Raising a lower bound with T1 and T2 operators, a few at a time: 5 electrons in 5 orbitals of the radical cation of hydrazine with its H3–N1–N2–H5 dihedral at 150°

H₄N₂⁺, the radical cation of hydrazine (SMILES NN, with its heavy atoms numbered from the left), turned about its N1–N2 bond so that the dihedral H3–N1–N2–H5 is 150° (from 180°). Bond lengths in Å: N1–N2 1.32; N2–H5, N2–H6 1.01. We keep 5 electrons in 5 delocalized ROHF/cc-pVDZ orbitals of the doublet, named by their main parts, and freeze the other 12. Filled in the mean field: 1 = σ(N2–H5) + σ(N2–H6), 2 = σ(N2–H5) − σ(N2–H6). Half filled: 3 = π*(N1–N2). Empty: 4 = σ*(N2–H5) + σ*(N2–H6), 5 = σ*(N2–H5) − σ*(N2–H6).

Let a_p and b_p remove an up and a down electron from orbital p, and E_pq = a_p†a_q + b_p†b_q. Then H = Σ h_pq E_pq + ½ Σ (pq|rs) (E_pq E_rs − δ_qr E_ps) is defined by these rounded integrals, with h_pq = h_qp and (pq|rs) = (qp|rs) = (rs|pq). Any others are set to zero. That can drop small repulsion integrals, apart from their mean field, which we add to h. With that and the rounding, this H is only a model of the active space. Energies are in millihartree.
h11 = −3549, h22 = −3130, h33 = −2393, h44 = −2158, h55 = −2144, h14 = −399, h23 = 6, h25 = −363, h35 = −2
(11|11) = 704, (11|22) = 625, (11|33) = 458, (11|44) = 571, (11|55) = 572, (22|22) = 623, (22|33) = 439, (22|44) = 527, (22|55) = 575, (33|33) = 513, (33|44) = 379, (33|55) = 414, (44|44) = 525, (44|55) = 516, (55|55) = 571
(12|12) = 156, (13|13) = 52, (14|14) = 112, (15|15) = 50, (23|23) = 16, (24|24) = 68, (25|25) = 131, (34|34) = 20, (35|35) = 11, (45|45) = 134
(11|14) = 131, (11|23) = 4, (11|25) = 88, (22|14) = 74, (22|25) = 91, (22|35) = −4, (33|14) = 86, (33|23) = −6, (33|25) = 96, (33|35) = 16, (44|14) = 60, (44|23) = 7, (44|25) = 20, (44|35) = −7, (55|14) = 57, (55|23) = 5, (55|25) = 75, (55|35) = −3
(12|13) = 9, (12|15) = −3, (12|24) = −46, (12|34) = −11, (12|45) = 120, (13|24) = −10, (13|34) = 25, (13|45) = 14, (14|23) = −7, (14|25) = 91, (14|35) = 9, (15|24) = 49, (15|34) = 7, (15|45) = −34, (23|25) = −10, (23|35) = 7, (24|34) = 6, (24|45) = −71, (25|35) = 11, (34|45) = −10

E₀ is the lowest energy of this finite-basis H for N↑ = 3 up and N↓ = 2 down electrons. Write u_p = a_p†a_p and d_p = b_p†b_p for the occupations. ⟨H⟩ is linear in the moments, the expectation values of normal-ordered products, which make up the reduced density matrices (RDMs). As H is real, we can take the state to be real, so that a product and its adjoint have the same moment. Minimizing ⟨H⟩ over all values of the moments that meet a chosen set of necessary conditions is a semidefinite program, and gives a lower bound (the variational 2-RDM method, or bootstrap).

The N-representability conditions that we impose are:
- Sum rules: ⟨(N↑ − 3)X⟩ = ⟨(N↓ − 2)X⟩ = 0, where X is 1, a_p†a_q or b_p†b_q.
- The square O†O has ⟨O†O⟩ ≥ 0 for every real combination O of the operators in a chosen basis, so that their moment matrix ⟨A†B⟩ is positive semidefinite. It has a block for each way of changing N↑ and N↓: a†a (with b†b and 1), a†b, b†a, aa, ba, bb, a†a†, a†b†, b†b†, a, b, a† and b†. Complete blocks give the P (pair), Q (hole pair) and G (particle–hole) conditions.

For a cubic operator O, the three-body terms cancel in the anticommutator {O†, O} = O†O + OO†, which we take as its square. So ⟨{O†, O}⟩ ≥ 0 is one more condition on the same moments (Erdahl). Cubic operators in the basis get blocks of their own, with entries ⟨{A†, B}⟩. The blocks are a†aa (with b†ba), b†bb (with a†ba), a†bb and b†aa, which if complete give the T2 condition, and aaa, baa, bba and bbb, which give T1.

This H is small enough to diagonalize, so we do that first. To make a trial state, we take the main kets of the exact lowest state, and optimize and round their amplitudes. This trial state, which we don't normalize, gives an upper bound. In its kets, pq creates the singlet pair a_p†b_q† + a_q†b_p†, pp creates a_p†b_p†, and a lone p creates a_p†.
ψ = 1000|11 22 3⟩ − 69|11 55 3⟩ − 49|22 44 3⟩ − 42|11 44 3⟩ + 30|12 45 3⟩ + 27|22 34 1⟩ − 20|22 55 3⟩ + 14|11 35 2⟩ − 14|14 25 3⟩ − 9|11 33 5⟩ + 8|14 22 3⟩ − 7|11 33 2⟩ + 7|11 55 2⟩ + 7|12 33 4⟩ + 7|44 55 3⟩ + 5|11 44 2⟩ + 5|22 45 1⟩ + 3|11 25 3⟩ + 3|14 33 2⟩ + 2|13 55 4⟩ + |13 45 2⟩ + |23 44 5⟩ − |25 44 3⟩
Its energy is U ≈ −10541.971, and its correlation energy, counted from its first ket, is 32. The orbitals hold 1.99, 1.98, 1.00, 0.02 and 0.02 electrons, each rounded separately. By the gap we mean U minus the lower bound, and by a gain or loss a rise or fall of the lower bound. We also use E₀ to judge our progress and decide when to stop.

We start with every linear and quadratic operator in the basis. The bound is then −10542.897.

At each step we look for single operators or small groups that would rule out the current minimizer, and shortlist them, mainly by cheap estimates that use ψ. We try each candidate by solving again, and keep the one that raises the bound most per operator. Those that we show or work through are picked afterwards: the winner, and a sample that favours large gains and violations. Choices are made before rounding, and ties or very near ties are broken arbitrarily. Gains, losses and computed bounds follow from the rounded gaps, so a very small gain or loss shows as zero. Moments, matrix entries, weights and other diagnostics are each rounded from unrounded values, so they can disagree in the last digits, or show as zero when small. Numbers are computed in floating point unless they are called proved. Proved bounds are rounded outwards, and the windows between them come from the printed numbers, as do percentages. By the minimizer we mean the optimal moments, taken near their analytic centre if they aren't unique.

The dual solution is a certificate: it writes ⟨H⟩ as the bound plus nonnegative terms, such as weighted squares. A term's slack is its value in ψ, so the slacks add up to the gap and show where the bound, or ψ, falls short. In a tight certificate, an operator's square can therefore have a large weight only if the operator nearly annihilates ψ. A certificate's split into squares isn't unique, so squares that we quote in different places can come from different splits.

Step 1. The gap is 0.926. We try 29 candidates, and show 5.
Slack in each block or other part of the certificate, leaving out any that rounds to zero: a†a 0.54, a†b 0.13, b†a 0.02, ba 0.06, bb 0.07, a†a† 0.06, a†b† 0.05.
Gains from some candidates: b4†b1a5 and b5†b1a4 → 0.006; b1a5a1 and b1a4a2 → 0.051; b4b1a2 and b2b1a4 → 0.010; b5b2a2 and b2b1a4 → 0.010; b5b1a4, b4b2a4 and b5b2a5 → 0.078.
A larger group can help where its members can't. So when progress is slow, we may also add many of a block's operators at once, and repeatedly drop those that the certificate needs least. Of the groups along the way that are small enough for one step (never over 14) and keep over 15% of the gain that the pruning starts with, we take the one that gains most per operator. Blocks that are hardly violated or lack fewer than four operators are left out. A dash means that the operators added gain too little to be worth pruning, or that pruning left no such group. In blocks a†aa and b†bb the pruning starts from only 64 of the missing operators.
block | lowest eigenvalue if complete | missing operators | gain from all | group left by pruning | its gain | per operator
a†aa | −0.0016 | 175 | 0.897 | u1a2, a4†a5a1, u4a2, u5a2, d1a2, d2a2, b4†b1a5, b5†b2a5 | 0.084 | 0.011
b†bb | −0.0017 | 175 | 0.896 | a1†b4a2, u3b5, a4†b4a5, b1†b4b2, d2b5, d4b5 | 0.053 | 0.0088
a†bb | −0.00084 | 50 | 0.452 | a1†b5b3, a2†b2b1, a2†b4b3, a3†b4b3, a4†b4b1, a4†b3b2, a5†b3b1, a5†b5b1, a5†b4b2 | 0.112 | 0.012
b†aa | −0.0011 | 50 | 0.447 | b1†a5a1, b1†a4a2, b1†a5a3, b2†a5a2, b2†a4a3, b3†a3a2, b4†a2a1, b4†a3a2, b4†a5a4, b5†a3a1 | 0.169 | 0.017
baa | −0.0010 | 50 | 0.744 | b2a3a1, b4a4a1, b3a5a1, b5a5a1, b1a3a2, b3a4a2, b5a4a2, b4a5a2, b5a5a2, b5a4a3, b4a5a3, b1a5a4, b2a5a4, b4a5a4 | 0.321 | 0.023
bba | −0.00093 | 50 | 0.764 | b4b1a1, b3b2a1, b5b2a1, b2b1a2, b3b1a2, b5b1a2, b4b2a2, b5b1a3, b4b2a3, b2b1a4, b5b3a4, b2b1a5, b4b3a5, b5b4a5 | 0.339 | 0.024
We keep b5b1a4, b4b2a4 and b5b2a5.

If a square averages to −v at the minimizer, forcing it up to zero should raise the bound by about kv²/2, where k is its stiffness. A new operator often gains more than that, since it allows other squares too. One extra solve gives the stiffness of every square: 1/k = gᵀ(∇²Φ)⁻¹g, where g is the gradient of that average with respect to the independent moments, and Φ = −μ Σ log det is the interior-point solver's barrier, summed over the blocks and scalar inequalities, at the central path's point with μ = gap/200.

Step 2. The gap is 0.848. We try 28 candidates, and show 8.
(a) For A = b2†b3a3,
⟨{A†, A}⟩ = ⟨d2⟩ − ⟨u3d2⟩ + ⟨u3d3⟩ − ⟨d2d3⟩ = −0.00029
So O = A has ⟨{O†, O}⟩ = −0.00029, against 0.00020 in ψ.
Adding b2†b3a3 would give the enlarged matrix the lowest eigenvalue −0.00029, whose eigenvector's square has stiffness 97000, which suggests a gain of 0.004. It gains 0.005.
(b) The minimizer has ⟨u4d1⟩ = 0.0026 (0.0039 in ψ). For A = b1a4a2 and B = b1a5a1,
⟨{A†, A}⟩ = 1 − ⟨u2⟩ − ⟨u4⟩ − ⟨d1⟩ + ⟨u2u4⟩ + ⟨u2d1⟩ + ⟨u4d1⟩ = 0.00279
⟨{A†, B}⟩ = ⟨a1†a5†a4a2⟩ = −0.00521, ⟨{B†, B}⟩ = 1 − ⟨u1⟩ − ⟨u5⟩ − ⟨d1⟩ + ⟨u1u5⟩ + ⟨u1d1⟩ + ⟨u5d1⟩ = 0.0080
So O = A + 0.6B has ⟨{O†, O}⟩ = −0.00058, against 0.00036 in ψ.
Adding b1a5a1 and b1a4a2 would give eigenvalue −0.00043 and stiffness 410000, so we expect 0.038. They gain 0.031, though neither helps alone.
(c) The minimizer has ⟨u4d1⟩ = 0.0026 (0.0039 in ψ) and ⟨a4†b5†b4a5⟩ = 0.0019 (0.0025 in ψ; coefficient 268 in ⟨H⟩, counting every term with this moment). For A = b5b1a4, B = b4b2a4 and C = b4b1a5,
⟨{A†, A}⟩ = 1 − ⟨u4⟩ − ⟨d1⟩ − ⟨d5⟩ + ⟨u4d1⟩ + ⟨u4d5⟩ + ⟨d1d5⟩ = 0.00368
⟨{A†, B}⟩ = ⟨b1†b5†b4b2⟩ = −0.00541, ⟨{B†, B}⟩ = 1 − ⟨u4⟩ − ⟨d2⟩ − ⟨d4⟩ + ⟨u4d2⟩ + ⟨u4d4⟩ + ⟨d2d4⟩ = 0.00806
⟨{A†, C}⟩ = ⟨a4†b5†b4a5⟩ = 0.00191, ⟨{B†, C}⟩ = ⟨a4†b2†b1a5⟩ = −0.00355, ⟨{C†, C}⟩ = 1 − ⟨u5⟩ − ⟨d1⟩ − ⟨d4⟩ + ⟨u5d1⟩ + ⟨u5d4⟩ + ⟨d1d4⟩ = 0.00176
So O = A + B + 0.9C has ⟨{O†, O}⟩ = −0.00061, against 0.00064 in ψ.
Adding b4b1a5 would give eigenvalue −0.00024 and stiffness 630000, so we expect 0.018. It gains 0.038.
Gains from other candidates: b4a2a1, b1a5a1 and b1a4a2 → 0.052; b3a5a3 → 0.011; b5b3a3 → 0.025; b2b1a4 → 0.006; b3b2a5 → 0.005.
We keep b4b1a5. Since b4b1a5 takes an electron from the nearly empty orbital 4, and its adjoint puts an electron into the nearly full orbital 1, both nearly annihilate ψ, and its square averages to only 0.0025 there. The new certificate has b4b1a5 in the square of b5b1a4 + 0.9 b4b2a4 + 0.34 b4b1a5 − 0.26 b5b2a5, with weight 213, and its cross terms with b4b1a5 supply 132 of the coefficient 240 of ⟨a4†b2†b1a5⟩ in ⟨H⟩.

Step 3. The gap is 0.810. We try 27 candidates, and show 10.
Terms with most slack, taking at most one from each block: the square of a1†a2 + 0.83 a4†a5 + 0.78 b1†b2 + 0.67 b4†b5 + … with weight 194 has 0.16; the square of b5b1a4 + 0.9 b4b2a4 + 0.34 b4b1a5 − 0.26 b5b2a5 with weight 213 has 0.08; the square of a1†a5† + 0.8 a2†a4† + 0.09 a3†a4† + … with weight 196 has 0.07.
The minimizer has ⟨u4d1⟩ = 0.0027 (0.0039 in ψ) and ⟨d5⟩ = 0.0087 (0.0082 in ψ). For A = b5b1a4, B = b4b2a4, C = b4b1a5 and D = b2b1a1,
⟨{A†, A}⟩ = 1 − ⟨u4⟩ − ⟨d1⟩ − ⟨d5⟩ + ⟨u4d1⟩ + ⟨u4d5⟩ + ⟨d1d5⟩ = 0.003446
⟨{A†, B}⟩ = ⟨b1†b5†b4b2⟩ = −0.005290, ⟨{B†, B}⟩ = 1 − ⟨u4⟩ − ⟨d2⟩ − ⟨d4⟩ + ⟨u4d2⟩ + ⟨u4d4⟩ + ⟨d2d4⟩ = 0.00823
⟨{A†, C}⟩ = ⟨a4†b5†b4a5⟩ = 0.00219, ⟨{B†, C}⟩ = ⟨a4†b2†b1a5⟩ = −0.00353, ⟨{C†, C}⟩ = 1 − ⟨u5⟩ − ⟨d1⟩ − ⟨d4⟩ + ⟨u5d1⟩ + ⟨u5d4⟩ + ⟨d1d4⟩ = 0.00187
⟨{A†, D}⟩ = ⟨a1†b2†b5a4⟩ = −0.0415, ⟨{B†, D}⟩ = −⟨a1†b1†b4a4⟩ = 0.0527, ⟨{C†, D}⟩ = ⟨a1†b2†b4a5⟩ = −0.0281, ⟨{D†, D}⟩ = 1 − ⟨u1⟩ − ⟨d1⟩ − ⟨d2⟩ + ⟨u1d1⟩ + ⟨u1d2⟩ + ⟨d1d2⟩ = 0.98
So O = A + 0.7B + 0.3C + 0.015D has ⟨{O†, O}⟩ = −0.00010, against 0.00021 in ψ.
Adding b2b1a1 would give eigenvalue −0.000074 and stiffness 6000000, so we expect 0.016. It gains 0.024.
Other candidates:
add | lowest eigenvector of the enlarged matrix | eigenvalue −v | eigenvector's square in ψ | k | kv²/2 | gain
b2†b3a3 | b2†b3a3 | −0.000018 | 0.00020 | 88000 | <0.001 | 0.000
a2†b3a3 | a2†b3a3 | −0.00025 | 0.00025 | 120000 | 0.004 | 0.003
b4a2a1, b1a5a1, b1a4a2 | 0.8 b1a4a2 + 0.5 b1a5a1 − 0.3 b4a2a1 | −0.00061 | 0.00026 | 470000 | 0.087 | 0.062
b3a5a3 | b3a5a3 | −0.00033 | 0.00013 | 98000 | 0.005 | 0.005
b3b1a1 | 0.7 b5b1a4 + 0.6 b4b2a4 + 0.3 b4b1a5 + 0.1 b3b1a1 + … | −0.000059 | 0.00018 | 4400000 | 0.008 | 0.015
b5b1a1, b4b2a1, b2b1a4 | 0.8 b2b1a4 − 0.5 b4b2a1 − 0.4 b5b1a1 − 0.1 b4b1a5 + … | −0.00078 | 0.000077 | 170000 | 0.052 | 0.088
b5b4a1 | 0.7 b5b1a4 + 0.6 b5b4a1 + 0.5 b4b2a4 + 0.06 b5b2a5 + … | −0.00029 | 0.00019 | 520000 | 0.022 | 0.032
b5b3a3 | b5b3a3 + … | −0.00052 | 0.000048 | 120000 | 0.016 | 0.012
b5b4a4 | 0.9 b5b1a4 + 0.5 b4b2a4 + 0.07 b5b2a5 − 0.015 b5b4a4 + … | −0.00018 | 0.00024 | 1000000 | 0.016 | 0.039
We keep b5b4a4. The new certificate has b5b4a4 in the square of b5b1a4 + 0.83 b4b2a4 + 0.27 b4b1a5 − 0.01 b5b4a4 + …, with weight 287.

Step 4. The gap is 0.771. We try 26 candidates, and show 9.
(a) The minimizer has ⟨u4d1⟩ = 0.0028 (0.0039 in ψ) and ⟨u4d2⟩ = 0.0035 (0.0043 in ψ). For A = b2b1a4 and B = b5b4a4,
⟨{A†, A}⟩ = 1 − ⟨u4⟩ − ⟨d1⟩ − ⟨d2⟩ + ⟨u4d1⟩ + ⟨u4d2⟩ + ⟨d1d2⟩ = −0.00023
⟨{A†, B}⟩ = ⟨b1†b2†b5b4⟩ = −0.014, ⟨{B†, B}⟩ = 1 − ⟨u4⟩ − ⟨d4⟩ − ⟨d5⟩ + ⟨u4d4⟩ + ⟨u4d5⟩ + ⟨d4d5⟩ = 0.98
So O = A + 0.01B has ⟨{O†, O}⟩ = −0.00041, against 0.00028 in ψ.
Adding b2b1a4 would give eigenvalue −0.00049 and stiffness 79000, so we expect 0.009. It gains 0.009.
(b) The minimizer has ⟨u4d1⟩ = 0.0028 (0.0039 in ψ) and ⟨d5⟩ = 0.0088 (0.0082 in ψ). For A = b5b1a4, B = b4b2a4, C = b5b4a4 and D = b2b1a1,
⟨{A†, A}⟩ = 1 − ⟨u4⟩ − ⟨d1⟩ − ⟨d5⟩ + ⟨u4d1⟩ + ⟨u4d5⟩ + ⟨d1d5⟩ = 0.003662
⟨{A†, B}⟩ = ⟨b1†b5†b4b2⟩ = −0.005362, ⟨{B†, B}⟩ = 1 − ⟨u4⟩ − ⟨d2⟩ − ⟨d4⟩ + ⟨u4d2⟩ + ⟨u4d4⟩ + ⟨d2d4⟩ = 0.00822
⟨{A†, C}⟩ = −⟨b1†b4⟩ + ⟨u4b1†b4⟩ + ⟨d5b1†b4⟩ = 0.0191, ⟨{B†, C}⟩ = ⟨b2†b5⟩ − ⟨u4b2†b5⟩ − ⟨d4b2†b5⟩ = −0.0112, ⟨{C†, C}⟩ = 1 − ⟨u4⟩ − ⟨d4⟩ − ⟨d5⟩ + ⟨u4d4⟩ + ⟨u4d5⟩ + ⟨d4d5⟩ = 0.98
⟨{A†, D}⟩ = ⟨a1†b2†b5a4⟩ = −0.0422, ⟨{B†, D}⟩ = −⟨a1†b1†b4a4⟩ = 0.0522, ⟨{C†, D}⟩ = 0, ⟨{D†, D}⟩ = 1 − ⟨u1⟩ − ⟨d1⟩ − ⟨d2⟩ + ⟨u1d1⟩ + ⟨u1d2⟩ + ⟨d1d2⟩ = 0.98
So O = A + 0.54B − 0.013C + 0.01D has ⟨{O†, O}⟩ = −0.000088, against 0.00019 in ψ.
Adding b2b1a1 would give eigenvalue −0.00010 and stiffness 4400000, so we expect 0.022. It gains 0.035.
(c) The minimizer has ⟨u2d3⟩ = 0.00124 (0.00099 in ψ). For A = a2†b3a3,
⟨{A†, A}⟩ = ⟨u2⟩ − ⟨u2u3⟩ − ⟨u2d3⟩ + ⟨u3d3⟩ = −0.00024
So O = A has ⟨{O†, O}⟩ = −0.00024, against 0.00025 in ψ.
Adding a2†b3a3 would give eigenvalue −0.00024 and stiffness 120000, so we expect 0.003. It gains 0.004.
Gains from other candidates: b2†b3a3 → 0.001; b4a2a1, b1a5a1 and b1a4a2 → 0.050; b5b1a1, b4b2a1 and b2b1a4 → 0.098; b4b2a1 → 0.012; b5b3a3 → 0.024; b3b1a4 → 0.005.
We keep b2b1a1.

Step 5. The gap is 0.736. We try 27 candidates, and show 10.
(a) The minimizer has ⟨d3⟩ = 0.0017 (0.0011 in ψ) and ⟨d5⟩ = 0.0087 (0.0082 in ψ). For A = b5b3a3,
⟨{A†, A}⟩ = 1 − ⟨u3⟩ − ⟨d3⟩ − ⟨d5⟩ + ⟨u3d3⟩ + ⟨u3d5⟩ + ⟨d3d5⟩ = −0.0007
So O = A has ⟨{O†, O}⟩ = −0.00070, against 0.000049 in ψ.
Adding b5b3a3 would give eigenvalue −0.00073 and stiffness 140000, so we expect 0.037. It gains 0.029.
(b) The minimizer has ⟨u4d1⟩ = 0.0027 (0.0039 in ψ) and ⟨u4d2⟩ = 0.0036 (0.0043 in ψ). For A = b2b1a4 and B = b5b4a4,
⟨{A†, A}⟩ = 1 − ⟨u4⟩ − ⟨d1⟩ − ⟨d2⟩ + ⟨u4d1⟩ + ⟨u4d2⟩ + ⟨d1d2⟩ = −0.00037
⟨{A†, B}⟩ = ⟨b1†b2†b5b4⟩ = −0.014, ⟨{B†, B}⟩ = 1 − ⟨u4⟩ − ⟨d4⟩ − ⟨d5⟩ + ⟨u4d4⟩ + ⟨u4d5⟩ + ⟨d4d5⟩ = 0.98
So O = A + 0.01B has ⟨{O†, O}⟩ = −0.00055, against 0.00028 in ψ.
Adding b2b1a4 would give eigenvalue −0.00070 and stiffness 89000, so we expect 0.022. It gains 0.024.
Gains from other candidates: a2†b3a3 → 0.004; b1†a5a3, b4†a3a2 and b5†a3a1 → 0.019; b4a2a1, b1a5a1 and b1a4a2 → 0.052; b1a5a1 and b1a4a2 → 0.035; b5a4a2 and b4a5a2 → 0.010; b5b2a2 → 0.006; b5b3a2 → 0.007; b3b1a4 → 0.005.
We keep b5b3a3.

Step 6. The gap is 0.707. We try 24 candidates, and show 12.
(a) The minimizer has ⟨u4d1⟩ = 0.0028 (0.0039 in ψ) and ⟨u4d2⟩ = 0.0037 (0.0043 in ψ). For A = b2b1a4 and B = b5b4a4,
⟨{A†, A}⟩ = 1 − ⟨u4⟩ − ⟨d1⟩ − ⟨d2⟩ + ⟨u4d1⟩ + ⟨u4d2⟩ + ⟨d1d2⟩ = −0.00033
⟨{A†, B}⟩ = ⟨b1†b2†b5b4⟩ = −0.013, ⟨{B†, B}⟩ = 1 − ⟨u4⟩ − ⟨d4⟩ − ⟨d5⟩ + ⟨u4d4⟩ + ⟨u4d5⟩ + ⟨d4d5⟩ = 0.98
So O = A + 0.01B has ⟨{O†, O}⟩ = −0.00049, against 0.00028 in ψ.
Adding b2b1a4 would give eigenvalue −0.00065 and stiffness 98000, so we expect 0.021. It gains 0.019.
(b) The minimizer has ⟨d5⟩ = 0.0086 (0.0082 in ψ) and ⟨a1†b5†b2a4⟩ = 0.00185 (0.00154 in ψ; coefficient 182 in ⟨H⟩). For A = b5b4a1, B = b5b1a4 and C = b4b2a4,
⟨{A†, A}⟩ = 1 − ⟨u1⟩ − ⟨d4⟩ − ⟨d5⟩ + ⟨u1d4⟩ + ⟨u1d5⟩ + ⟨d4d5⟩ = 0.00026
⟨{A†, B}⟩ = ⟨a1†b4†b1a4⟩ = 0.00079, ⟨{B†, B}⟩ = 1 − ⟨u4⟩ − ⟨d1⟩ − ⟨d5⟩ + ⟨u4d1⟩ + ⟨u4d5⟩ + ⟨d1d5⟩ = 0.0038
⟨{A†, C}⟩ = −⟨a1†b5†b2a4⟩ = −0.00185, ⟨{B†, C}⟩ = ⟨b1†b5†b4b2⟩ = −0.0054, ⟨{C†, C}⟩ = 1 − ⟨u4⟩ − ⟨d2⟩ − ⟨d4⟩ + ⟨u4d2⟩ + ⟨u4d4⟩ + ⟨d2d4⟩ = 0.0083
So O = A + 0.5B + 0.5C has ⟨{O†, O}⟩ = −0.00048, against 0.00022 in ψ.
Adding b5b4a1 would give eigenvalue −0.00039 and stiffness 230000, so we expect 0.017. It gains 0.028.
Gains from other candidates: a2†b2b1 and a5†b4b2 → 0.016; b5a5a1 and b4a5a2 → 0.019; b3a4a2, b5a4a2 and b4a5a2 → 0.019; b4b2a1 → 0.004; b4b3a1 → 0.003; b4b1a2 → 0.005; b5b2a2 → 0.004; b5b3a2 → 0.015; b4b1a3 → 0.006; b3b2a5 → 0.003.
We keep b5b4a1. Since b5b4a1 takes an electron from the nearly empty orbital 4, and its adjoint puts an electron into the nearly full orbital 1, both nearly annihilate ψ, and its square averages to only 0.0005 there. The new certificate has b5b4a1 in the square of b5b1a4 + 0.71 b5b4a1 + 0.69 b4b2a4 + 0.2 b4b1a5 + …, with weight 115, and its cross terms with b5b4a1 supply 164 of the coefficient 224 of ⟨a1†b4†b1a4⟩ in ⟨H⟩.

Step 7. The gap is 0.679. We try 23 candidates, and show 9.
Slack by part: a†a 0.37, a†b 0.08, b†a 0.02, ba 0.04, a†a† 0.07, a†b† 0.04, bba 0.06.
(a) The minimizer has ⟨u4d1⟩ = 0.0030 (0.0039 in ψ) and ⟨u4d2⟩ = 0.00398 (0.00429 in ψ). For A = b2b1a4 and B = b5b4a4,
⟨{A†, A}⟩ = 1 − ⟨u4⟩ − ⟨d1⟩ − ⟨d2⟩ + ⟨u4d1⟩ + ⟨u4d2⟩ + ⟨d1d2⟩ = −0.00002
⟨{A†, B}⟩ = ⟨b1†b2†b5b4⟩ = −0.014, ⟨{B†, B}⟩ = 1 − ⟨u4⟩ − ⟨d4⟩ − ⟨d5⟩ + ⟨u4d4⟩ + ⟨u4d5⟩ + ⟨d4d5⟩ = 0.98
So O = A + 0.01B has ⟨{O†, O}⟩ = −0.00020, against 0.00028 in ψ.
Adding b2b1a4 would give eigenvalue −0.00046 and stiffness 110000, so we expect 0.012. It gains 0.014.
(b) The minimizer has ⟨u4d1⟩ = 0.0030 (0.0039 in ψ) and ⟨b2†b3⟩ = 0.018 (0.007 in ψ; coefficient 12 in ⟨H⟩). For A = b5b1a4, B = b4b2a4, C = b5b2a5 and D = b4b3a4,
⟨{A†, A}⟩ = 1 − ⟨u4⟩ − ⟨d1⟩ − ⟨d5⟩ + ⟨u4d1⟩ + ⟨u4d5⟩ + ⟨d1d5⟩ = 0.003772
⟨{A†, B}⟩ = ⟨b1†b5†b4b2⟩ = −0.005437, ⟨{B†, B}⟩ = 1 − ⟨u4⟩ − ⟨d2⟩ − ⟨d4⟩ + ⟨u4d2⟩ + ⟨u4d4⟩ + ⟨d2d4⟩ = 0.008409
⟨{A†, C}⟩ = ⟨a4†b1†b2a5⟩ = −0.002444, ⟨{B†, C}⟩ = ⟨a4†b4†b5a5⟩ = 0.003985, ⟨{C†, C}⟩ = 1 − ⟨u5⟩ − ⟨d2⟩ − ⟨d5⟩ + ⟨u5d2⟩ + ⟨u5d5⟩ + ⟨d2d5⟩ = 0.00220
⟨{A†, D}⟩ = ⟨b1†b5†b4b3⟩ = −0.0001, ⟨{B†, D}⟩ = −⟨b2†b3⟩ + ⟨u4b2†b3⟩ + ⟨d4b2†b3⟩ = −0.0176, ⟨{C†, D}⟩ = 0, ⟨{D†, D}⟩ = 1 − ⟨u4⟩ − ⟨d3⟩ − ⟨d4⟩ + ⟨u4d3⟩ + ⟨u4d4⟩ + ⟨d3d4⟩ = 0.99
So O = A + B − 0.7C + 0.02D has ⟨{O†, O}⟩ = −0.000084, against 0.00063 in ψ.
Adding b4b3a4 would give eigenvalue −0.00013 and stiffness 2100000, so we expect 0.018. It gains 0.036.
(c) The minimizer has ⟨d5⟩ = 0.00851 (0.00822 in ψ) and ⟨u5⟩ = 0.0090 (0.0084 in ψ). For A = b5a4a2 and B = b5a5a1,
⟨{A†, A}⟩ = 1 − ⟨u2⟩ − ⟨u4⟩ − ⟨d5⟩ + ⟨u2u4⟩ + ⟨u2d5⟩ + ⟨u4d5⟩ = 0.00319
⟨{A†, B}⟩ = ⟨a1†a5†a4a2⟩ = −0.00526, ⟨{B†, B}⟩ = 1 − ⟨u1⟩ − ⟨u5⟩ − ⟨d5⟩ + ⟨u1u5⟩ + ⟨u1d5⟩ + ⟨u5d5⟩ = 0.0078
So O = A + 0.7B has ⟨{O†, O}⟩ = −0.00035, against 0.00022 in ψ.
Adding b5a5a1 and b5a4a2 would give eigenvalue −0.00026 and stiffness 500000, so we expect 0.017. They gain 0.015, though neither helps alone.
Gains from other candidates: a2†b2b1 and a5†b4b2 → 0.014; b4a4a2, b3a5a2 and b5a5a2 → 0.030; b4a4a2 and b5a5a2 → 0.019; b5b3a2 → 0.018; b3b2a5 → 0.006; b5b3a5 → 0.008.
We keep b4b3a4.

Step 8. The gap is 0.643. We try 24 candidates, and show 4.
Gains from some candidates: a2†b3a3 → 0.000; b5a4a2 and b4a5a2 → 0.022; b5b3a2 → 0.020; b2b1a4 → 0.019.
We again add many operators at once and prune them. In blocks a†aa and b†bb the pruning starts from only 64 of the missing operators.
block | lowest eigenvalue if complete | missing operators | gain from all | group left by pruning | its gain | per operator
a†aa | −0.0013 | 175 | 0.614 | u1a5, a1†a4a2, u2a5, a4†a5a1, u4a2, u4a5, u5a2, b2†b1a4, b4†b2a4, b4†b5a4, b4†b1a5, b5†b1a4 | 0.108 | 0.0090
b†bb | −0.0012 | 175 | 0.613 | u1b4, a1†b2a2, a1†b5a2, a2†b5a1, u2b4, a2†b1a5, a4†b4a1, u4b4, a4†b2a5, a4†b5a5, a5†b4a2, a5†b5a4, d1b4, d5b4 | 0.060 | 0.0043
a†bb | −0.00072 | 50 | 0.244 | a1†b5b3, a2†b2b1, a2†b4b3, a2†b5b4, a3†b2b1, a3†b4b3, a3†b5b4, a4†b4b1, a4†b3b2, a4†b5b2, a5†b2b1, a5†b3b1, a5†b5b1, a5†b4b2 | 0.127 | 0.0091
b†aa | −0.00074 | 50 | 0.345 | b1†a5a1, b1†a4a2, b1†a5a2, b1†a5a3, b2†a5a2, b2†a4a3, b3†a3a2, b4†a2a1, b4†a3a2, b4†a5a4, b5†a3a1 | 0.116 | 0.011
baa | −0.00081 | 50 | 0.529 | b4a2a1, b2a4a1, b1a5a1, b1a4a2, b2a5a2, b4a5a4 | 0.173 | 0.029
bba | −0.00080 | 41 | 0.481 | b4b1a2, b5b4a2, b2b1a4, b4b1a4 | 0.078 | 0.020
We keep b4a2a1, b2a4a1, b1a5a1, b1a4a2, b2a5a2 and b4a5a4.

Step 9. The gap is 0.470. We try 29 candidates, and show 6.
add | eigenvector | −v | in ψ | k | kv²/2 | gain
b1a4a3 | 0.6 b1a5a1 + 0.6 b1a4a2 − 0.4 b2a5a2 + 0.2 b1a4a3 + … | −0.00010 | 0.000041 | 4100000 | 0.021 | 0.033
b1a5a4 | 0.8 b1a5a4 − 0.5 b4a2a1 + 0.3 b2a5a2 − 0.2 b1a5a1 + … | −0.00035 | 0.00018 | 200000 | 0.012 | 0.018
b4b1a2 | 0.6 b5b1a4 + 0.5 b4b2a4 + 0.5 b5b4a1 − 0.4 b4b1a2 + … | −0.00014 | 0.00019 | 560000 | 0.005 | 0.015
b4b1a2, b2b1a4 | 0.6 b2b1a4 − 0.5 b5b1a4 + 0.4 b4b1a2 − 0.4 b4b2a4 + … | −0.00070 | 0.000043 | 250000 | 0.061 | 0.063
b5b2a2 | 0.7 b5b4a1 + 0.4 b5b1a4 + 0.4 b5b2a5 + 0.4 b5b2a2 + … | −0.00011 | 0.00015 | 630000 | 0.004 | 0.011
b2b1a4 | 0.6 b2b1a4 − 0.6 b5b1a4 − 0.5 b4b2a4 − 0.3 b4b1a5 + … | −0.00046 | 0.00010 | 220000 | 0.023 | 0.038
We keep b2b1a4. The new certificate has b2b1a4 in the square of b4b2a4 + 0.94 b5b1a4 + 0.68 b4b1a5 − 0.19 b2b1a4 + …, with weight 200, and its cross terms with b2b1a4 supply 76 of the coefficient 240 of ⟨d2b1†b4⟩ in ⟨H⟩.

Step 10. The gap is 0.432. We try 30 candidates, and show 9.
Slack by part: a†a 0.244, a†b 0.031, b†a 0.016, ba 0.022, bb 0.007, a†a† 0.012, a†b† 0.031, baa 0.028, bba 0.041.
add | eigenvector | −v | in ψ | k | kv²/2 | gain
b5a3a2 | 0.7 b1a4a2 + 0.6 b1a5a1 − 0.5 b4a2a1 + 0.1 b5a3a2 + … | −0.000033 | 0.000066 | 3500000 | 0.002 | 0.006
b5a5a2 | 0.7 b2a5a2 − 0.5 b1a5a1 − 0.4 b1a4a2 + 0.1 b5a5a2 + … | −0.000017 | 0.000074 | 5700000 | 0.001 | 0.002
b1a4a3 | 0.6 b1a4a2 + 0.6 b1a5a1 − 0.4 b2a5a2 + 0.2 b1a4a3 + … | −0.00010 | 0.000053 | 3700000 | 0.019 | 0.033
b5a5a3 | 0.9 b2a5a2 − 0.3 b4a2a1 + 0.1 b1a4a2 − 0.04 b5a5a3 + … | −0.000012 | 0.000063 | 5200000 | <0.001 | 0.001
b1a5a4 | 0.7 b1a5a4 − 0.6 b4a2a1 + 0.4 b2a5a2 + 0.1 b1a4a2 + … | −0.00022 | 0.00017 | 290000 | 0.007 | 0.009
b4b1a2 | 0.6 b4b1a2 + 0.5 b2b1a4 − 0.4 b5b1a4 − 0.3 b4b2a4 + … | −0.00034 | 0.00012 | 410000 | 0.024 | 0.025
b5b3a2 | 0.9 b5b3a3 − 0.3 b4b2a4 − 0.2 b5b3a2 − 0.2 b5b1a4 + … | −0.00014 | 0.000073 | 370000 | 0.004 | 0.010
b3b2a5 | 0.6 b4b2a4 + 0.5 b4b1a5 − 0.5 b5b2a5 + 0.1 b3b2a5 + … | −0.000029 | 0.000091 | 2700000 | 0.001 | 0.004
b5b3a5 | 0.6 b5b2a5 + 0.5 b5b3a3 − 0.4 b4b1a5 + 0.006 b5b3a5 + … | −0.000024 | 0.00010 | 1200000 | <0.001 | 0.001
We keep b1a4a3.

Step 11. The gap is 0.399. We try 31 candidates, and show 7.
Terms with most slack: the square of a2†a5 + 0.97 b2†b5 + 0.76 b1†b4 + 0.75 a1†a4 + … with weight 351 has 0.08; the square of b5b4a1 − 0.66 b4b1a5 + 0.59 b5b2a5 + 0.26 b5b1a4 + … with weight 75 has 0.022.
add | eigenvector | −v | in ψ | k | kv²/2 | gain
a5†b3a3 | a5†b3a3 | −0.000065 | 0.00019 | 120000 | <0.001 | 0.001
b1a2a1 | b4a2a1 − 0.2 b2a5a2 − 0.1 b1a5a1 + 0.02 b1a2a1 + … | −0.00023 | 0.000091 | 410000 | 0.011 | 0.014
b4a3a1 | 0.7 b4a2a1 − 0.7 b2a5a2 − 0.3 b1a4a2 + 0.1 b4a3a1 + … | −0.000046 | 0.00015 | 1900000 | 0.002 | 0.005
b4a4a2, b1a5a4 | 0.9 b1a5a4 + 0.2 b4a4a2 − 0.2 b4a2a1 + 0.2 b2a5a2 + … | −0.00043 | 0.000040 | 160000 | 0.015 | 0.021
b1a5a4 | 0.7 b1a5a4 − 0.6 b4a2a1 + 0.3 b2a5a2 − 0.1 b2a4a1 + … | −0.00024 | 0.00018 | 280000 | 0.008 | 0.011
b4b1a2 | 0.6 b4b1a2 + 0.5 b2b1a4 − 0.4 b5b1a4 − 0.4 b4b2a4 + … | −0.00035 | 0.00013 | 400000 | 0.025 | 0.026
b5b3a5 | 0.6 b5b2a5 + 0.5 b5b4a1 − 0.5 b4b1a5 + 0.005 b5b3a5 + … | −0.000019 | 0.00012 | 3000000 | 0.001 | 0.002
We keep b4b1a2. The new certificate has b4b1a2 in the square of b5b1a4 + 0.97 b4b2a4 − 0.88 b2b1a4 − 0.75 b4b1a2 + …, with weight 44, and its cross terms with b4b1a2 supply −66 of the coefficient −142 of ⟨a2†b4†b5a4⟩ in ⟨H⟩.

Step 12. The gap is 0.373. We try 31 candidates, and show 12.
(a) The minimizer has ⟨u5d3⟩ = 0.0008 (0.0003 in ψ). For A = b3†a5a2, B = b3†a4a1 and C = b3†a5a3,
⟨{A†, A}⟩ = ⟨d3⟩ + ⟨u2u5⟩ − ⟨u2d3⟩ − ⟨u5d3⟩ = 0.00101
⟨{A†, B}⟩ = ⟨a1†a4†a5a2⟩ = −0.00168, ⟨{B†, B}⟩ = ⟨d3⟩ + ⟨u1u4⟩ − ⟨u1d3⟩ − ⟨u4d3⟩ = 0.00273
⟨{A†, C}⟩ = ⟨u5a2†a3⟩ − ⟨d3a2†a3⟩ = −0.00089, ⟨{B†, C}⟩ = ⟨a1†a4†a5a3⟩ = −0.0003, ⟨{C†, C}⟩ = ⟨d3⟩ + ⟨u3u5⟩ − ⟨u3d3⟩ − ⟨u5d3⟩ = 0.009
So O = A + 0.6B + 0.1C has ⟨{O†, O}⟩ = −0.00015, against 0.000040 in ψ.
Adding b3†a4a1, b3†a5a2 and b3†a5a3 would give eigenvalue −0.00011 and stiffness 1100000, so we expect 0.007. They gain 0.011, though none of them helps alone.
(b) The minimizer has ⟨u5d3⟩ = 0.0008 (0.0003 in ψ). For A = a5†b3a3,
⟨{A†, A}⟩ = ⟨u5⟩ − ⟨u3u5⟩ + ⟨u3d3⟩ − ⟨u5d3⟩ = −0.00008
So O = A has ⟨{O†, O}⟩ = −0.000080, against 0.00019 in ψ.
Adding a5†b3a3 would give eigenvalue −0.000079 and stiffness 120000, so we expect less than 0.001. It gains 0.000.
(c) The minimizer has ⟨u5⟩ = 0.00870 (0.00841 in ψ) and ⟨u5d1⟩ = 0.00573 (0.00603 in ψ). For A = b1a5a4, B = b4a2a1 and C = b2a5a2,
⟨{A†, A}⟩ = 1 − ⟨u4⟩ − ⟨u5⟩ − ⟨d1⟩ + ⟨u4u5⟩ + ⟨u4d1⟩ + ⟨u5d1⟩ = 0.00031
⟨{A†, B}⟩ = 0, ⟨{B†, B}⟩ = 1 − ⟨u1⟩ − ⟨u2⟩ − ⟨d4⟩ + ⟨u1u2⟩ + ⟨u1d4⟩ + ⟨u2d4⟩ = 0.0006
⟨{A†, C}⟩ = ⟨a2†b2†b1a4⟩ = −0.00089, ⟨{B†, C}⟩ = −⟨a1†b4†b2a5⟩ = 0.00090, ⟨{C†, C}⟩ = 1 − ⟨u2⟩ − ⟨u5⟩ − ⟨d2⟩ + ⟨u2u5⟩ + ⟨u2d2⟩ + ⟨u5d2⟩ = 0.0020
So O = A − 0.7B + 0.6C has ⟨{O†, O}⟩ = −0.00050, against 0.00031 in ψ.
Adding b1a5a4 would give eigenvalue −0.00029 and stiffness 210000, so we expect 0.009. It gains 0.010.
Gains from other candidates: b1a2a1 → 0.016; b4a5a1 and b1a5a4 → 0.022; b5a3a2 → 0.002; b4a4a2 and b1a5a4 → 0.021; b3a4a3 → 0.003; b5b1a1 → 0.010; b4b2a1 → 0.003; b4b3a1 → 0.002; b3b1a4 → 0.007.
We keep b1a2a1. The new certificate has b1a2a1 in the square of b4a2a1 − 0.96 b2a5a2 − 0.91 b1a4a2 + 0.014 b1a2a1 + …, with weight 87.

Step 13. The gap is 0.357. We try 30 candidates, and show 4.
Gains from some candidates: a5†b3a3 → 0.001; b2a3a2 → 0.001; b5b1a1 → 0.009; b3b2a3 → 0.013.
We again add many operators at once and prune them. In blocks a†aa and b†bb the pruning starts from only 64 of the missing operators.
block | lowest eigenvalue if complete | missing operators | gain from all | group left by pruning | its gain | per operator
a†aa | −0.00081 | 175 | 0.328 | u1a4, a2†a5a1, u2a4, u3a4, u5a4, d1a4, b2†b5a1, b2†b4a2, d2a4, d3a4, b4†b5a2, d4a4, b4†b5a5, b5†b4a5 | 0.032 | 0.0023
b†bb | −0.00081 | 175 | 0.327 | u1b1, a2†b2a1, u4b1, d2b1, d3b1, d4b1, b4†b5b2, b5†b4b2 | 0.015 | 0.0019
a†bb | −0.00050 | 50 | 0.131 | a1†b5b3, a2†b2b1, a2†b4b3, a2†b5b4, a3†b4b3, a3†b5b3, a4†b4b1, a4†b5b1, a4†b3b2, a4†b4b2, a4†b5b2, a5†b3b1, a5†b4b1, a5†b5b1 | 0.055 | 0.0039
b†aa | −0.00050 | 50 | 0.124 | b1†a4a1, b1†a5a2, b1†a5a3, b2†a4a2, b2†a4a3, b3†a3a1, b4†a3a2, b5†a3a1, b5†a5a4 | 0.023 | 0.0026
baa | −0.00053 | 42 | 0.253 | b3a4a1, b5a4a1, b4a5a1, b4a4a2, b5a5a2, b1a5a4 | 0.077 | 0.013
bba | −0.00061 | 39 | 0.263 | b4b1a1, b3b2a1, b5b2a1, b2b1a2, b5b1a2, b4b2a2, b5b4a2, b2b1a3, b5b1a3, b4b2a3, b4b1a4, b2b1a5, b5b1a5, b5b4a5 | 0.129 | 0.0092
We keep b3a4a1, b5a4a1, b4a5a1, b4a4a2, b5a5a2 and b1a5a4.

In tables, O combines the new operators, and perhaps some already in the basis, so that its square has a negative average at the minimizer.

Steps 14 to 30, showing only what we keep:
step | gap | add | O | ⟨{O†, O}⟩ | in ψ | gain
14 | 0.280 | b4a3a1 | b4a2a1 + 0.3 b1a4a2 + 0.2 b4a3a1 + 0.02 b1a2a1 | −0.000089 | 0.000075 | 0.016
15 | 0.264 | b3a5a2 | b5a5a2 + 0.9 b4a5a1 − 0.3 b3a5a2 − 0.2 b3a4a1 + 0.02 b1a2a1 + 0.007 b4a5a4 | −0.00010 | 0.000037 | 0.013
16 | 0.251 | b5b1a1, b5b2a2, b5b2a3 | b4b1a2 − 0.7 b5b2a2 + 0.6 b5b1a1 − 0.3 b5b2a3 − 0.03 b5b4a4 | −0.00044 | 0.00011 | 0.044
17 | 0.207 | b3b1a4 | (no short one found with round coefficients and a sizeable violation) | – | – | 0.010
18 | 0.197 | b3b2a2 | b5b2a2 − 0.6 b4b1a2 − 0.5 b5b1a1 − 0.2 b3b2a2 + 0.034 b5b4a4 + 0.01 b4b3a4 | −0.000043 | 0.000089 | 0.008
19 | 0.189 | b5a5a3 | (no short one found with round coefficients and a sizeable violation) | – | – | 0.007
20 | 0.182 | b4b1a3 | b4b1a2 + b5b2a3 + 0.7 b4b1a3 + 0.7 b2b1a4 + 0.3 b5b1a1 + 0.2 b3b2a2 | −0.00015 | 0.000036 | 0.009
21 | 0.173 | b1a3a1 | b3a4a1 + 0.75 b3a5a2 + 0.15 b5a5a3 + 0.025 b1a3a1 − 0.01 b1a2a1 | −0.000037 | 0.000023 | 0.010
22 | 0.163 | b2a5a3 | b2a5a2 + 0.3 b2a5a3 − 0.25 b1a5a1 + 0.1 b1a4a3 + 0.03 b4a5a4 | −0.000034 | 0.000059 | 0.006
23 | 0.157 | b4b3a1 | (no short one found with round coefficients and a sizeable violation) | – | – | 0.004
24 | 0.153 | b5b2a1, b5b1a2, b2b1a5 | b5b2a1 − 0.9 b2b1a5 − 0.4 b5b1a2 | −0.00031 | 0.000050 | 0.012
25 | 0.141 | b5a3a2 | (no short one found with round coefficients and a sizeable violation) | – | – | 0.004
26 | 0.137 | b2a3a2 | (no short one found with round coefficients and a sizeable violation) | – | – | 0.003
27 | 0.134 | b4b2a3 | (no short one found with round coefficients and a sizeable violation) | – | – | 0.003
28 | 0.131 | b3b1a1, b4b2a1, b5b3a5 | (no short one found with round coefficients and a sizeable violation) | – | – | 0.009
29 | 0.122 | b4b3a5 | (no short one found with round coefficients and a sizeable violation) | – | – | 0.004
30 | 0.118 | b3b2a3 | (no short one found with round coefficients and a sizeable violation) | – | – | 0.004

At step 24 we also tried adding many operators at once and pruning them, but got no better small group. With 48 operators added, the bound is −10542.085 and the gap is 0.114. We stop here to keep the program small.

To judge what completing one block would gain, we can add up kv²/2 over the negative eigenvectors that it would have at the last minimizer:
block | lowest eigenvalue | Σ kv²/2 | gain
a†aa | −0.00017 | 0.057 | 0.086
b†bb | −0.00016 | 0.057 | 0.085
a†bb | −0.000066 | 0.004 | 0.010
b†aa | −0.000084 | 0.006 | 0.017
aaa | 0 | 0 | 0.000
baa | −0.00013 | 0.011 | 0.033
bba | −0.00011 | 0.009 | 0.035
bbb | 0 | 0 | 0.000
Completing every cubic block would leave a gap of 0.025.

To see which of the first 18 choices still matter, we take each out of the final basis in turn:
operators | gain when added | loss if removed now
b5b1a4, b4b2a4, b5b2a5 | 0.078 | 0.094
b4b1a5 | 0.038 | 0.058
b5b4a4 | 0.039 | 0.014
b2b1a1 | 0.035 | 0.023
b5b3a3 | 0.029 | 0.001
b5b4a1 | 0.028 | 0.012
b4b3a4 | 0.036 | 0.008
b4a2a1, b2a4a1, b1a5a1, b1a4a2, b2a5a2, b4a5a4 | 0.173 | 0.066
b2b1a4 | 0.038 | 0.022
b1a4a3 | 0.033 | 0.002
b4b1a2 | 0.026 | 0.040
b1a2a1 | 0.016 | 0.013
b3a4a1, b5a4a1, b4a5a1, b4a4a2, b5a5a2, b1a5a4 | 0.077 | 0.052
b4a3a1 | 0.016 | 0.002
b3a5a2 | 0.013 | 0.006
b5b1a1, b5b2a2, b5b2a3 | 0.044 | 0.032
b3b1a4 | 0.010 | 0.009
b3b2a2 | 0.008 | 0.007

The sum-of-squares certificate for the conditions that we chose, rounded to rational numbers and verified in exact arithmetic, proves E₀ ≥ −10542.086. These are some of its main squares:
weight | operator | slack
305 | b5b2a2 + 0.6 b4b2a1 − 0.29 b5b1a4 − 0.2 b4b2a4 + … | 0.001
285 | b4b1a2 + 0.81 b2b1a4 + 0.64 b5b1a1 + 0.61 b4b2a1 + … | 0.002
243 | b4a5a1 + 0.63 b5a5a2 + 0.58 b5a4a1 + 0.57 b4a4a2 + … | 0.004
216 | b4b2a4 + 0.74 b5b4a1 + 0.74 b5b1a4 + 0.53 b4b1a5 + … | 0.002
140 | b3a4a1 + 0.67 b3a5a2 + 0.59 b2a5a3 + 0.55 b5a3a2 + … | 0.001
124 | b3b1a1 − 0.8 b3b2a2 + 0.63 b4b1a3 + 0.23 b5b1a1 + … | 0.009

With the trial state, we have proved −10542.086 ≤ E₀ ≤ −10541.971, a window of 0.115, or 0.36% of ψ's correlation energy. Our earlier diagonalization gave E₀ ≈ −10541.996, so the lower bound is off by 0.090 and the upper by 0.025.